A particle in a polyiamond of 39 triangles

·· ·· ▲A ▼B ▲C ▼D ▲E ▼F ▲G ·· ··
·· ▲H ▼I ▲J ▼K ▲L ▼M ▲N ▼O ▲P ··
▲Q ▼R ▲S ▼T ▲U ▼V ▲W ▼X ▲Y ▼Z ▲a
▼b ·· ▼c ▲d ▼e ▲f ▼g ▲h ▼i ▲j ··
·· ·· ·· ▼k ▲l ▼m ·· ·· ·· ·· ··

These equilateral triangles of side 1 are joined along their common edges. Bound the lowest eigenvalue λ₁ of the continuum −∇² with hard walls. Where is the particle?

Bounds are rounded outwards (lower ones down, upper ones up), and the tabulated levels μ are rounded down. Gaps come from the printed bounds.

The area is 39√3/4, so Faber–Krahn gives λ₁ ≥ 1.075. Along the three lattice directions, chord lengths ℓ are at most (6, 5, 4) in U, V, W and X; (5, 5, 4) in L, M and N; (6, 4, 4) in R, S and T. Each chord costs at least π²/ℓ², |∇ψ|² is 2/3 of the three squared derivatives' sum, and no triangle, listed or not, has a smaller Σ1/ℓ² than the first, so λ₁ ≥ (2π²/3)(1/36 + 1/25 + 1/16) ≥ 0.8571.

Crouzeix–Raviart functions are linear on each triangle and match only at edge midpoints. Their lowest level μ obeys μu = 16u − 4s, where s sums u over the other edges of an edge's two triangles. By Collatz–Wielandt, the largest s/u for any positive u on the 49 inner edges bounds μ from below:

edge | u | s | s/u ≤
AB | 16 | 27 + 30 = 57 | 3.563
AI | 27 | 16 + 29 + 55 = 100 | 3.704
BC | 30 | 16 + 34 + 60 = 110 | 3.667
CD | 34 | 30 + 60 + 34 = 124 | 3.648
CK | 60 | 30 + 34 + 74 + 85 = 223 | 3.717
DE | 34 | 34 + 30 + 60 = 124 | 3.648
EF | 30 | 34 + 60 + 16 = 110 | 3.667
EM | 60 | 34 + 30 + 85 + 74 = 223 | 3.717
FG | 16 | 30 + 27 = 57 | 3.563
GO | 27 | 16 + 55 + 29 = 100 | 3.704
HI | 29 | 27 + 23 + 55 = 105 | 3.621
HR | 23 | 29 + 18 + 38 = 85 | 3.696
IJ | 55 | 27 + 29 + 74 + 74 = 204 | 3.710
JK | 74 | 60 + 55 + 74 + 85 = 274 | 3.703
JT | 74 | 55 + 74 + 63 + 83 = 275 | 3.717
KL | 85 | 60 + 74 + 85 + 96 = 315 | 3.706
LM | 85 | 60 + 85 + 96 + 74 = 315 | 3.706
LV | 96 | 85 + 85 + 94 + 93 = 357 | 3.719
MN | 74 | 60 + 85 + 55 + 74 = 274 | 3.703
NO | 55 | 27 + 74 + 74 + 29 = 204 | 3.710
NX | 74 | 74 + 55 + 82 + 64 = 275 | 3.717
OP | 29 | 27 + 55 + 23 = 105 | 3.621
PZ | 23 | 29 + 39 + 17 = 85 | 3.696
QR | 18 | 23 + 5 + 38 = 66 | 3.667
Qb | 5 | 18 | 3.600
RS | 38 | 23 + 18 + 63 + 36 = 140 | 3.685
ST | 63 | 74 + 38 + 36 + 83 = 231 | 3.667
Sc | 36 | 38 + 63 + 31 = 132 | 3.667
TU | 83 | 74 + 63 + 94 + 78 = 309 | 3.723
UV | 94 | 96 + 83 + 78 + 93 = 350 | 3.724
Ue | 78 | 83 + 94 + 53 + 60 = 290 | 3.718
VW | 93 | 96 + 94 + 82 + 74 = 346 | 3.721
WX | 82 | 74 + 93 + 74 + 64 = 305 | 3.720
Wg | 74 | 93 + 82 + 57 + 43 = 275 | 3.717
XY | 64 | 74 + 82 + 39 + 41 = 236 | 3.688
YZ | 39 | 23 + 64 + 41 + 17 = 145 | 3.718
Yi | 41 | 64 + 39 + 28 + 19 = 150 | 3.659
Za | 17 | 23 + 39 = 62 | 3.648
cd | 31 | 36 + 53 + 26 = 115 | 3.710
de | 53 | 78 + 31 + 26 + 60 = 195 | 3.680
dk | 26 | 31 + 53 + 11 = 95 | 3.654
ef | 60 | 78 + 53 + 57 + 35 = 223 | 3.717
fg | 57 | 74 + 60 + 35 + 43 = 212 | 3.720
fm | 35 | 60 + 57 + 13 = 130 | 3.715
gh | 43 | 74 + 57 + 28 = 159 | 3.698
hi | 28 | 41 + 43 + 19 = 103 | 3.679
ij | 19 | 41 + 28 = 69 | 3.632
kl | 11 | 26 + 13 = 39 | 3.546
lm | 13 | 35 + 11 = 46 | 3.539

So μ ≥ 16 − 4×175/47 = 52/47, from UV. Liu's bound 1/λ₁ ≤ 1/μ + (0.1893h)² allows for what such functions miss on triangles of side h. With h = 1 it gives λ₁ ≥ 1.064. From above, take a continuous piecewise linear ψ with these values on the lattice with h = 1/2, where dots lie on the wall:

             ·   ·   ·   ·   ·   ·   ·
           ·   4   6   7   7   6   4   ·
         ·   5  10  13  13  12  10   5   ·
       ·   6  11  15  18  18  15  11   5   ·
     ·   4  10  15  19  20  18  15   9   4   ·
   ·   2   6  12  17  19  19  16  11   6   2   ·
 ·   0   ·   7  12  16  16  14  11   6   ·   ·   ·
   ·   ·   ·   6  10  12  10   7   5   2   ·
     ·       ·   5   7   6   ·   ·   ·   ·   ·
               ·   3   3   ·
                 ·   ·   ·

With Σψ² = 7339 and Σψψ′ = 20287 over neighbouring pairs, λ₁ ≤ 32(22017 − 20287)/(22017 + 20287) ≤ 1.309. On finer meshes, the same two methods give:

h | edges | μ | lower | upper | gap/upper | time
1/2 | 215 | 1.224 | 1.210 | 1.298 | 6.8% | 10 ms
1/4 | 898 | 1.2416 | 1.238 | 1.267 | 2.3% | 20 ms
1/8 | 3668 | 1.2480 | 1.2471 | 1.2569 | 0.78% | 50 ms
1/16 | 14824 | 1.2504 | 1.2501 | 1.2538 | 0.30% | 0.6 s (also bounding λ₂ to λ₅)

Given λ₂ ≥ 2.81 from the last mesh, Lehmann–Goerisch with 2301 quartic functions narrows this to 1.251939 ≤ λ₁ ≤ 1.251952.

From the largest down, the probabilities in the best trial state, and in brackets those of the Crouzeix–Raviart eigenvector at h = 1 (both uncertified), are V 10.1% (9.8%), L 9.0% (8.5%), U 8.1% (8.0%), W 7.5% (7.7%), K 6.2% (5.8%), M 6.1% (5.8%), T 6.0% (5.8%), X 5.6% (5.8%), J 5.3% (4.9%), N 5.1% (4.9%), e 4.5% (4.5%), g 3.3% (3.9%) and the other 27 together 23.2% (24.6%).